Width of the third band of the optical lattice 2 cos 2x

An atom on the infinite line has H = −d²/dx² + V with V = 2 cos 2x, of period π, in recoil units. Bound the width of band 3, counting the lowest as 1.

Bounds are rounded outwards (lower ones down, upper ones up). Percentages, and bounds on the width for this V, come from the printed numbers.

V is even, so by Floquet theory gap n lies between the levels aₙ and bₙ that grow out of cos nx and sin nx. Band 3 runs from max(a₂, b₂) to min(a₃, b₃), and bounding all four as below shows that these are a₂ and b₃. Adding the amplitudes gives V ≥ v = −2.

a₂ is the second level among 1, cos 2x, cos 4x, …, where
V × 1 = 2 cos 2x
V cos 2x = 1 + cos 4x
V cos 4x = cos 2x + cos 6x
Twice the mean of f(H − E)g, for f and g up to cos 4x, is the matrix

  [−2E, 2, 0]
  [2, 4 − E, 1]
  [0, 1, 16 − E]

At E = 4.372 its pivots in Gaussian elimination (exact in sign) are −8.74, 0.0855 and −0.0739. As two are negative, min–max gives a₂ < 4.372. On the omitted waves H − E ≥ q² + v − E, where q ≥ 6 is the wave number. So the Schur complement is at least the matrix minus Σ uuᵀ/(q² + v − E), with u each wave's column of couplings. For the lower bound take E = 4.371:

omitted | u | denominator
cos 6x | (0, 0, 1) | 36 − 2 − 4.371 = 29.629

The entries that change are
(3, 3): 11.629 − 1/29.629 ≈ 11.5952

The pivots become −8.74, 0.0866 and 0.0427. As only one is negative, a₂ ≥ 4.371.

b₃ is the second level among sin x, sin 3x, sin 5x, …, where
V sin x = −sin x + sin 3x
V sin 3x = sin x + sin 5x
V sin 5x = sin 3x + sin 7x
Up to sin 5x the matrix is

  [−E, 1, 0]
  [1, 9 − E, 1]
  [0, 1, 25 − E]

At E = 9.048 its pivots are −9.05, 0.0625 and −0.0425. As two are negative, b₃ < 9.048. For the lower bound take E = 9.047:

omitted | u | denominator
sin 7x | (0, 0, 1) | 49 − 2 − 9.047 = 37.953

The entries that change are
(3, 3): 15.953 − 1/37.953 ≈ 15.9267

The pivots become −9.05, 0.0635 and 0.187. As only one is negative, b₃ ≥ 9.047.

So 4.675 ≤ b₃ − a₂ ≤ 4.677. With other numbers of waves in each sector:

waves | a₂ | b₃ | uncertainty/width | time
2 | [4.355, 4.450] | [9.039, 9.110] | 3.5% | 5 ms
3 | [4.37128, 4.37152] | [9.04773, 9.04784] | 0.0075% | 12 ms
4 | [4.37130097, 4.37130110] | [9.04773925, 9.04773930] | 3.8×10⁻⁶% | 7 ms

The width therefore lies in [4.67643815, 4.67643833], about 94% of the free value 9 − 4.

A band's Wannier function is centred on x = 0 if its two edges have the same parity, and on π/2 otherwise (Kohn, Zak). Certified with up to 24 waves, and rounded outwards:

band | bottom | top | centre
1 | a₀ ≥ −0.45514 | b₁ ≤ −0.11024 | π/2
2 | a₁ ≥ 1.85910 | b₂ ≤ 3.91703 | π/2
3 | a₂ ≥ 4.37130 | b₃ ≤ 9.04774 | π/2
4 | a₃ ≥ 9.07836 | b₄ ≤ 16.03298 | π/2

Changing one amplitude:

amplitude of cos 2x | width of band 3
0.5 | [4.97, 4.98]
1 | [4.91, 4.92]
2 | [4.67, 4.68]
4 | [3.96, 3.97]